Cutting a C₁₃H₁₃ anion with one hexagon into fragments: lower bounds in the Hubbard model

The neutral parent is C₁₃H₁₃, with the SMILES [CH2]C(=C)C=CC1=CC(=C)C(=C)C=C1. Its 13 carbons, numbered in that order, have one π orbital each, and the 13 bonds are 1–2–3, 4–5–6–7–8–9, 10–11, 12–13, 2–4, 6–13, 8–10 and 10–12. The Hamiltonian is H = −t Σ hᵢⱼ + U Σ nᵢ↑nᵢ↓, where hᵢⱼ = Σσ (c†ᵢσ cⱼσ + h.c.) hops along a bond. Here t = 1 and U = 4, so energies are in units of t.

We bound E₀, the lowest energy of this finite lattice model with 14 π electrons, using interacting pieces of at most six atoms.

Bounds are rounded outwards (lower ones down, upper ones up). Gaps and percentages come from the printed numbers.

From above, the best determinant found, with Sᶻ = 1, gives −2.844 and a matrix-product state of bond dimension 200 gives E₀ ≤ −4.391, with a hopping energy of −12.5. For a lower bound, put xᵢ = nᵢ − 1 and qᵢ = xᵢ²/2. Since Σxᵢ = 1, the on-site terms equal 4Σqᵢ + 2, and any multiple μ(Σxᵢ − 1) can be subtracted. If H is cut into pieces, E₀ is at least the sum of their lowest eigenvalues, each taken over all electron numbers N and spins S (Anderson's bound).

Start with the bonds. Each term is shared equally among those of the 13 pieces that contain it. Here μ = 2.4, which leaves a constant of 4.4. Like pieces share a row.

piece | how many | N, S | energy ≥
−h₁₂ + 4q₁ + (4/3)q₂ − 2.4x₁ − 0.8x₂ | 4 | 3, 1/2 | −1.276
−h₂₄ + (4/3)q₂ + 2q₄ − 0.8x₂ − 1.2x₄ | 6 | 2, 0 | −1.350
−h₄₅ + 2(q₄ + q₅) − 1.2(x₄ + x₅) | 2 | 2, 0 | −1.237
−h₈,₁₀ + (4/3)(q₈ + q₁₀) − 0.8(x₈ + x₁₀) | 1 | 2, 0 | −1.442

So E₀ ≥ 4.4 − 4×1.276 − 6×1.350 − 2×1.237 − 1.442 = −12.720. The pieces' ground states disagree: ⟨q₂⟩ is 0.158 in {2, 4} but 0.217 in {2, 3} (the symmetry-averaged trial state has 0.129). Moving a little of a term to the piece where it contributes the higher energy raises the sum.

The next table tunes the shares, then adds a free-electron piece that spans the whole graph (its minimum is −Σ|one-electron levels|), and then lets overlapping pieces trade terms Sᵢ·Sⱼ, xᵢxⱼ and longer hops that cancel in the sum. Each entry has its own tuned μ. A piece that lies inside a larger one is dropped. A linking piece is a bond that those rings miss, with its neighbours if that makes at most six.

pieces | how many | atoms in each | equal | tuned | free piece | trades | gap/hopping energy | seconds
bonds | 13 | 2 | −12.58 | −12.49 | −8.94 | −8.94 | 36% | 1.7
stars (an atom and its neighbours) | 9 | 3–4 | −6.52 | −5.67 | −5.67 | −5.63 | 9.9% | 2.7
connected triples | 17 | 3 | −7.76 | −7.18 | −7.00 | −6.81 | 19% | 3.6
hexagons with linking pieces | 6 | 4–6 | −6.34 | −5.19 | −5.19 | −5.06 | 5.4% | 8.0
connected sets of four | 22 | 4 | −7.30 | −5.51 | −5.51 | −5.34 | 7.6% | 16
bonds with all their neighbours | 9 | 4–6 | −6.22 | −5.09 | −5.09 | −4.97 | 4.6% | 14

For the bonds with all their neighbours, the three steps remove 62%, 0% and 7% of the equal shares' gap.

Here is a whole certificate on the bonds with all their neighbours, with the shares from the column “tuned” rounded. Here μ = 1.1, which leaves a constant of 3.1. Two pieces are left with no terms. A piece's slack is its mean in the trial state less its bound.

piece | copies | N, S | energy ≥ | slack
−(h₁₂ + h₂₃ + h₂₄) − 0.65h₄₅ + 4(q₁ + q₂ + q₃) + 3.4q₄ + 1.2q₅ − 1.1(x₁ + x₂ + x₃) − 0.85x₄ − 0.55x₅ | 1 | 5, 1/2 | −2.169 | 0.079
−0.35h₄₅ − 0.6h₅₆ − 0.4h₆₇ − 0.3h₆,₁₃ + 0.6q₄ + 2.25q₅ + 1.8q₆ + 0.7q₇ + 0.45q₁₃ − 0.25x₄ − 0.45x₅ − 0.5x₆ − 0.2x₇ − 0.05x₁₃ | 1 | 5, 1/2 | −1.087 | 0.157
−0.4h₅₆ − 0.45h₆₇ − 0.6h₆,₁₃ − 0.35h₁₂,₁₃ + 0.55(q₅ + q₁₂) + 2q₆ + 0.8q₇ + 2.05q₁₃ − 0.1x₅ − 0.45x₆ − 0.2x₇ − 0.3x₁₂ − 0.55x₁₃ | 1 | 6, 0 | −1.215 | 0.160
−0.15h₆₇ − 0.45h₇₈ − 0.4h₈₉ − 0.2h₈,₁₀ + 0.15q₆ + 1.4(q₇ + q₈) + 1.5q₉ + 0.1q₁₀ − 0.1x₆ − 0.35x₇ − 0.4(x₈ + x₉) | 1 | 6, 1 | −0.784 | 0.084
−0.1(h₆,₁₃ + h₁₀,₁₂) − 0.2h₁₂,₁₃ + 0.05(q₆ + q₁₀) + 0.65(q₁₂ + q₁₃) − 0.05(x₆ + x₁₀) − 0.15(x₁₂ + x₁₃) | 1 | 5, 1/2 | −0.320 | 0.054
−0.55(h₇₈ + h₈,₁₀) − 0.6h₈₉ − 0.4h₁₀,₁₁ − 0.25h₁₀,₁₂ + 1.1q₇ + 2.35q₈ + 2.5q₉ + 1.65(q₁₀ + q₁₁) + 0.3q₁₂ − 0.35x₇ − 0.65x₈ − 0.7x₉ − 0.45x₁₀ − 0.5x₁₁ − 0.05x₁₂ | 1 | 6, 0 | −1.417 | 0.104
−0.25h₈,₁₀ − 0.6h₁₀,₁₁ − 0.65h₁₀,₁₂ − 0.45h₁₂,₁₃ + 0.25q₈ + 2.2q₁₀ + 2.35q₁₁ + 2.5q₁₂ + 0.85q₁₃ − 0.05x₈ − 0.6(x₁₀ + x₁₁ + x₁₂) − 0.35x₁₃ | 1 | 6, 0 | −1.240 | 0.103

So E₀ ≥ 3.1 − 2.169 − 1.087 − 1.215 − 0.784 − 0.320 − 1.417 − 1.240 = −5.132. The slacks add up to 0.741, which is this certificate's gap, and 22% of that lies in the piece on {5, 6, 7, 12, 13}. The best entry in the table of all the cuts gives −4.97 ≤ E₀ ≤ −4.391.